Quantum free energy of scalar vibrations on the CdSO₄ net with two types of bond at T = 1/10

The infinite CdSO₄ net has sites A and B in each cell (r₁,r₂,r₃). With a bare letter meaning cell 0, the bonds of type 1 are the translates of A–B and A–B(0,0,−1); those of type 2 are the translates of A–A(0,1,0) and B–B(1,0,0). Each site has one displacement u, with mass 4 on A and 1 on B and a pinning energy (1/2)u². Bonds have energy ½κ(u − u′)², with κ = 2 on type 1 and 1 on type 2. With ħ and Boltzmann's constant 1, bound W, the excess of the quantum over the classical free energy per mode.

Bounds are rounded outwards (lower ones down, upper ones up), and the gaps between them come from the printed numbers.

W is the mean of g = T ln(sinh y/y), y = 5√x, over the eigenvalues x = ω² of D, the matrix of force constants with each row divided by the mass of its site. As a sum of T ln(1 + x/ν²) over Matsubara frequencies ν, g(x) has derivatives of alternating sign. The absolute entries of D map the site weights (1, 4) to (25/4, 40), at most 10 times as much, so x ≤ 10, and pinning gives x ≥ 1/4.

Site A has two springs of 2 to mass 1 and two springs of 1 to mass 4, so Dᵢᵢ = 7/4 and (D²)ᵢᵢ = (7/4)² + 2×1 + 2×1/16 = 83/16.
Site B has two springs of 2 to mass 4 and two springs of 1 to mass 1, so Dᵢᵢ = 7 and (D²)ᵢᵢ = 7² + 2×1 + 2×1 = 53.

For k = 0, 1, …, the moments mₖ = ⟨xᵏ⟩ begin 1, 35/8, 931/32, 28385/128, 908851/512, 29889125/2048. The means of (10 − x)xᵏ begin 45/8, 469/32, 8855/128, 226549/512, 6464915/2048, 193577035/8192. Those of (x − 1/4)xᵏ begin 33/8, 28, 13727/64, 440233/256, 14490137/1024, 121512355/1024, and with both factors 53/4, 4193/64, 108847/256, 3119183/1024.

A Gauss, Radau or Lobatto rule replaces the spectrum by a few weighted nodes with the same moments up to order K, fixing none, one or both ends of x's range as nodes. The others are the roots of a polynomial that is orthogonal under the weight which vanishes at those ends. The rule integrates a Hermite interpolant of g, whose remainder has one sign, so rules with a node at 1/4 give lower bounds and the others upper bounds.
K = 1: Lobatto gives (15/26) g(1/4) + (11/26) g(10) ≈ 0.0510 + 0.5228, so W ≥ 0.573.
   Gauss gives g(35/8), so W ≤ 0.742.
K = 2: Radau gives (637/1726) g(1/4) + 0.6309 g(224/33) ≈ 0.0326 + 0.6162, so W ≥ 0.648.
   Radau gives 0.7607 g(469/180) + (637/2662) g(10) ≈ 0.4024 + 0.2957, so W ≤ 0.699.
K = 3: Lobatto gives 0.2874 g(1/4) + 0.5583 g(4193/848) + 0.15426 g(10) ≈ 0.0254 + 0.4476 + 0.1906, so W ≥ 0.663.
   Gauss, from the roots of 728x² − 6910x + 9051, gives 0.5584 g(1.569) + 0.4416 g(7.922) ≈ 0.209 + 0.474, so W ≤ 0.683.
K = 4: Radau, from the roots of 412664x² − 4456594x + 8793855, gives 0.1690 g(1/4) + 0.4431 g(2.598) + 0.3879 g(8.201) ≈ 0.0149 + 0.2339 + 0.4253, so W ≥ 0.6741.
   Radau, from the roots of 357028x² − 3020855x + 3480057, gives 0.5117 g(1.376) + 0.41571 g(7.0854) + 0.07255 g(10) ≈ 0.1741 + 0.4169 + 0.0897, so W ≤ 0.6807.

Gaps are relative to the last row's midpoint, W ≈ 0.679, and some odd K are skipped.
K | W ≥ | W ≤ | gap/W
5 | 0.6774 | 0.6799 | 0.37%
6 | 0.67896 | 0.67973 | 0.11%
7 | 0.67915 | 0.67954 | 0.057%
8 | 0.67927 | 0.67947 | 0.029%
10 | 0.679391 | 0.679428 | 0.0054%
12 | 0.6794112 | 0.6794205 | 0.0014%
14 | 0.6794148 | 0.6794174 | 0.00038%
16 | 0.67941645 | 0.67941699 | 8.0×10⁻⁵%
These rules and 16 exact moments took 0.1 s. The Wigner–Kirkwood series begins with about 1.823 − 10.10 + 122.2 − 1834 ≈ −1720, with growing terms. Over a range of T, K = 8 gives:
T | W ≥ | W ≤
2/5 | 0.361262 | 0.361263
1/5 | 0.531023 | 0.531044
1/10 | 0.67927 | 0.67947
1/20 | 0.78772 | 0.78813
1/40 | 0.85926 | 0.85979

The derivatives of √x and ln x alternate too, so the K = 16 rules put the zero-point energy per mode at 0.9659495 ≤ ⟨ω⟩/2 ≤ 0.9659544. Applied to T ln(2 sinh y), which includes the classical T ln(ω/T), they give the whole free energy per mode, 0.9659464 ≤ f ≤ 0.9659519.